Closed-form bounds for a C₂₂H₁₆ hydrocarbon with four hexagons in the Hubbard model

The molecule is C₂₂H₁₆, with the SMILES C=Cc1cccc2c1c(C=C)cc1c3ccccc3ccc21. Its 22 carbons, numbered in that order, have one π orbital each, and the 25 bonds are 1–2–…–11, 12–13–…–22, 3–8, 7–22, 9–12, 13–22 and 14–19. The Hamiltonian is H = −t Σ hᵢⱼ + U Σ nᵢ↑nᵢ↓, where hᵢⱼ = Σσ (c†ᵢσ cⱼσ + h.c.) hops along a bond. Here t = 1 and U = 12, so energies are in units of t.

We bracket E₀, the lowest energy of this finite lattice model with 22 π electrons, from the bond graph and its spectrum. Working figures are rounded, while bounds come from interval arithmetic.

Bounds are rounded outwards (lower ones down, upper ones up), and working figures to the nearest. Gaps and percentages come from the printed bounds.

The graph is bipartite, with the 11 atoms 1, 3, 5, 7, 9, 11, 13, 15, 17, 19 and 21 on one sublattice and 11 on the other, so by Lieb's theorem the ground state has spin 0. Its adjacency matrix A has no zero eigenvalues, and the eigenvalues are ±x, where y = x² solves y¹¹ − 25y¹⁰ + 264y⁹ − … − 64 = 0. So x = 2.5425, 2.2379, 1.8075, 1.7299, 1.4142, 1.3569, 1.1626, 0.8812, 0.7978, 0.7043 and 0.4071. Dropping the repulsion gives E₀ ≥ −2Σx ≥ −30.084.

Langer and Mattis's bound splits H − 66 by spin, into two copies of Tσ + 3Σsᵢ(nᵢσ − ½), where Tσ is one spin's hopping and sᵢ = 2nᵢ,−σ − 1 = ±1 is conserved. With s the diagonal matrix of those signs, each is at least −½tr√(A² + 9 − 3(As + sA)). Changing sign on one sublattice reverses only the last term, so by concavity it can be dropped:
E₀ ≥ 66 − tr√(A² + 9) ≈ 66 − 2(3.9325 + 3.7428 + 3.5024 + 3.4630 + 3.3166 + 3.2926 + 3.2174 + 3.1267 + 3.1043 + 3.0816 + 3.0275) = −7.6148, and the certified bound is E₀ ≥ −7.615.

Counting closed walks avoids the eigenvalues. From tr A² = 50, Jensen's inequality gives E₀ ≥ 66 − 22√(25/11 + 9) ≥ −7.865. The graph has 25 bonds, 36 two-bond paths, 54 three-bond paths, eight three-armed stars and four 6-cycles, so tr A⁴ = 2×25 + 4×36 = 194 and tr A⁶ = 2×25 + 12×36 + 6×54 + 12×8 + 12×4 = 950. The Gauss rule with these moments of y = x² has nodes at the roots of 221y² − 1400y + 1233, 1.057 and 5.278, with weights 15.664 and 6.336. It can only overestimate √(y + 9), whose fourth derivative is negative, so E₀ ≥ −7.617, which recovers 99% of the 0.250 that Jensen lost.

For upper bounds, let the two spins fill the negative levels of −A with opposite staggered potentials ±Δ. At Δ = 5.8, with ω = √(x² + Δ²), each eigenvalue ±x contributes −x²/ω to the hopping energy and Δ/ω to the total staggered moment.

x | eigenvalues | ω | x²/ω | Δ/ω
2.5425 | 2 | 6.3328 | 1.0208 | 0.9159
2.2379 | 2 | 6.2168 | 0.8056 | 0.9330
1.8075 | 2 | 6.0751 | 0.5378 | 0.9547
1.7299 | 2 | 6.0525 | 0.4944 | 0.9583
1.4142 | 2 | 5.9699 | 0.3350 | 0.9715
1.3569 | 2 | 5.9566 | 0.3091 | 0.9737
1.1626 | 2 | 5.9154 | 0.2285 | 0.9805
0.8812 | 2 | 5.8666 | 0.1324 | 0.9886
0.7978 | 2 | 5.8546 | 0.1087 | 0.9907
0.7043 | 2 | 5.8426 | 0.0849 | 0.9927
0.4071 | 2 | 5.8143 | 0.0285 | 0.9975

The hopping energy is −8.1714, and the moment per atom is m = 0.96883. Each atom's double occupancy is (1 − mᵢ²)/4, and uneven moments only lower the total, so this spin-density wave's repulsion is at most 66(1 − m²) ≈ 4.0503, and E₀ ≤ −4.121. A self-consistent unrestricted determinant reaches −4.125, with |n↑ − n↓| = 0.99 (1, 11), 0.97 (2, 4, 5, 6, 10, 12, 15, 16, 17, 18, 20, 21) and 0.96 (3, 7, 8, 9, 13, 14, 19, 22) on the atoms in brackets.

A product of singlets puts the six-electron ground state on the hexagons {3, 4, 5, 6, 7, 8} and {13, 14, 19, 20, 21, 22} (at most −1.3998 each) and the two-electron one on 1–2, 9–12, 10–11, 15–16 and 17–18 (6 − √40 = −0.3246 each). The other eight bonds average to zero, so E₀ ≤ −4.422.

With the product of singlets, −7.615 ≤ E₀ ≤ −4.422, a gap of 72% of that state's binding energy from separate atoms. Redoing the closed-form constructions at other U, with Δ retuned (to 0, the free determinant, for U ≤ 2), gives:

U | E₀ ≥ | ≤ spin-density wave | ≤ product of singlets | gap to the best of these
0.5 | −27.498 | −27.333 | −23.378 | 0.60%
1 | −25.223 | −24.583 | −21.009 | 2.6%
2 | −21.471 | −19.083 | −16.999 | 13%
4 | −16.227 | −11.458 | −11.479 | 41%
8 | −10.513 | −6.100 | −6.456 | 63%
16 | −5.920 | −3.105 | −3.351 | 77%